Local energies for the Ising model in a tilted field on a square

The bonds ⟨ij⟩ are 1–2, 1–4, 2–3, 3–4. With Pauli matrices, H = Σ J ZᵢZⱼ − Σ h Xᵢ − Σ b Zᵢ. Enclose the lowest eigenvalue E₀ for
  (a) J = −2; h = 3; b = 1
  (b) J = 1; h = 3; b = 2
  (c) J = 1; h = 1; b = 3

Bounds are rounded outwards (lower ones down, upper ones up). Percentages come from the rounded numbers as printed.

(a) No off-diagonal element is positive, so by Perron–Frobenius some ground state is nonnegative and has every symmetry. Up to the site permutations (1 2 3 4) and (1 3), the amplitudes (with their weights) are ψ₁ on ↑↑↑↑ (1), ψ₂ on ↓↑↑↑ (4), ψ₃ on ↓↓↑↑ (4), ψ₄ on ↓↑↓↑ (2), ψ₅ on ↓↓↓↑ (4), ψ₆ on ↓↓↓↓ (1). The weight w counts the configurations that share an amplitude. H is symmetric for the squared norm Σ wψ², and ⟨H⟩ = Σ wψ(Hψ)/Σ wψ². On the amplitudes, H acts as
  (Hψ)₁ = −12ψ₁ − 12ψ₂
  (Hψ)₂ = −3ψ₁ − 2ψ₂ − 6ψ₃ − 3ψ₄
  (Hψ)₃ = −6ψ₂ − 6ψ₅
  (Hψ)₄ = −6ψ₂ + 8ψ₄ − 6ψ₅
  (Hψ)₅ = −6ψ₃ − 3ψ₄ + 2ψ₅ − 3ψ₆
  (Hψ)₆ = −12ψ₅ − 4ψ₆
The row sums are −24, −14, −12, −4, −10, −16, so E₀ ≥ −24 (Gershgorin).

For any positive ψ, the lowest level is a weighted average of the entry-by-entry ratios Hψ/ψ, as the overlap of ψ with that nonnegative ground state shows. So the least ratio is a lower bound (Barta), while ⟨H⟩ is an upper bound. ψ = (5, 2, 2, 1, 1, 1) gives Hψ = (−84, −34, −18, −10, −16, −16), with ratios −16.8, −17, −9, −10, −16, −16. The least gives E₀ ≥ −17, and ⟨H⟩ = (−420 − 272 − 144 − 20 − 64 − 16)/(25 + 16 + 16 + 2 + 4 + 1) = −117/8 = −14.625.

ψ = (9, 3, 2, 1, 1, 1) gives Hψ = (−144, −48, −24, −16, −16, −16), with ratios −16, −16, −12, −16, −16, −16. The least gives E₀ ≥ −16, and ⟨H⟩ = (−1296 − 576 − 192 − 32 − 64 − 16)/(81 + 36 + 16 + 2 + 4 + 1) = −544/35 ≤ −15.5428.

ψ = (84, 26, 13, 9, 8, 9) gives Hψ = (−1320, −409, −204, −132, −116, −132), with ratios of about −15.71, −15.73, −15.69, −14.67, −14.5, −14.67. The least gives E₀ ≥ −409/26 ≥ −15.7308, and ⟨H⟩ = (−110880 − 42536 − 10608 − 2376 − 3712 − 1188)/(7056 + 2704 + 676 + 162 + 256 + 81) ≤ −15.6652.

Hence −15.7308 ≤ E₀ ≤ −15.6652, a gap of 1.8% of the trial energy's depth below the best unsymmetrized configuration (at −12). Numerically (uncertified) E₀ ≈ −15.6720, so the lower bound has 90% of the slack.

(b) Now
  (Hψ)₁ = −4ψ₁ − 12ψ₂
  (Hψ)₂ = −3ψ₁ − 4ψ₂ − 6ψ₃ − 3ψ₄
  (Hψ)₃ = −6ψ₂ − 6ψ₅
  (Hψ)₄ = −6ψ₂ − 4ψ₄ − 6ψ₅
  (Hψ)₅ = −6ψ₃ − 3ψ₄ + 4ψ₅ − 3ψ₆
  (Hψ)₆ = −12ψ₅ + 12ψ₆
The row sums are −16, −16, −12, −16, −8, 0, so E₀ ≥ −16.

ψ = (6, 5, 3, 5, 2, 1) gives Hψ = (−84, −71, −42, −62, −28, −12), with ratios −14, −14.2, −14, −12.4, −14, −12. The least gives E₀ ≥ −71/5 = −14.2, and ⟨H⟩ = (−504 − 1420 − 504 − 620 − 224 − 12)/(36 + 100 + 36 + 50 + 16 + 1) = −3284/239 ≤ −13.7405.

ψ = (12, 10, 6, 9, 4, 2) gives Hψ = (−168, −139, −84, −120, −53, −24), with ratios of about −14, −13.9, −14, −13.33, −13.25, −12. The least gives E₀ ≥ −14, and ⟨H⟩ = (−2016 − 5560 − 2016 − 2160 − 848 − 48)/(144 + 400 + 144 + 162 + 64 + 4) = −124/9 ≤ −13.7777.

ψ = (55, 45, 27, 38, 17, 8) gives Hψ = (−760, −621, −372, −524, −232, −108), with ratios of about −13.82, −13.8, −13.78, −13.79, −13.65, −13.5. The least gives E₀ ≥ −152/11 ≥ −13.8182, and ⟨H⟩ = (−41800 − 111780 − 40176 − 39824 − 15776 − 864)/(3025 + 8100 + 2916 + 2888 + 1156 + 64) ≤ −13.7869.

Hence −13.8182 ≤ E₀ ≤ −13.7869, a gap of 0.32% of the trial energy's depth below the best unsymmetrized configuration (at −4). Numerically E₀ ≈ −13.7872, so the lower bound has over 99% of the slack.

(c) Now
  (Hψ)₁ = −8ψ₁ − 4ψ₂
  (Hψ)₂ = −ψ₁ − 6ψ₂ − 2ψ₃ − ψ₄
  (Hψ)₃ = −2ψ₂ − 2ψ₅
  (Hψ)₄ = −2ψ₂ − 4ψ₄ − 2ψ₅
  (Hψ)₅ = −2ψ₃ − ψ₄ + 6ψ₅ − ψ₆
  (Hψ)₆ = −4ψ₅ + 16ψ₆
The row sums are −12, −10, −4, −8, 2, 12, so E₀ ≥ −12.

ψ = (4, 2, 1, 1, 1, 1) gives Hψ = (−40, −19, −6, −10, 2, 12), with ratios −10, −9.5, −6, −10, 2, 12. The least gives E₀ ≥ −10, and ⟨H⟩ = (−160 − 152 − 24 − 20 + 8 + 12)/(16 + 16 + 4 + 2 + 4 + 1) = −336/43 ≤ −7.8139.

ψ = (18, 7, 2, 3, 1, 1) gives Hψ = (−172, −67, −16, −28, −2, 12), with ratios of about −9.56, −9.57, −8, −9.33, −2, 12. The least gives E₀ ≥ −67/7 ≥ −9.5715, and ⟨H⟩ = (−3096 − 1876 − 128 − 168 − 8 + 12)/(324 + 196 + 16 + 18 + 4 + 1) = −5264/559 ≤ −9.4168.

ψ = (82, 31, 7, 12, 2, 1) gives Hψ = (−780, −294, −66, −114, −15, 8), with ratios of about −9.51, −9.48, −9.43, −9.5, −7.5, 8. The least gives E₀ ≥ −390/41 ≥ −9.5122, and ⟨H⟩ = (−63960 − 36456 − 1848 − 2736 − 120 + 8)/(6724 + 3844 + 196 + 288 + 16 + 1) ≤ −9.4960.

Hence −9.5122 ≤ E₀ ≤ −9.4960, a gap of 1.1% of the trial energy's depth below the best unsymmetrized configuration (at −8). Numerically E₀ ≈ −9.4978, so the lower bound has 89% of the slack.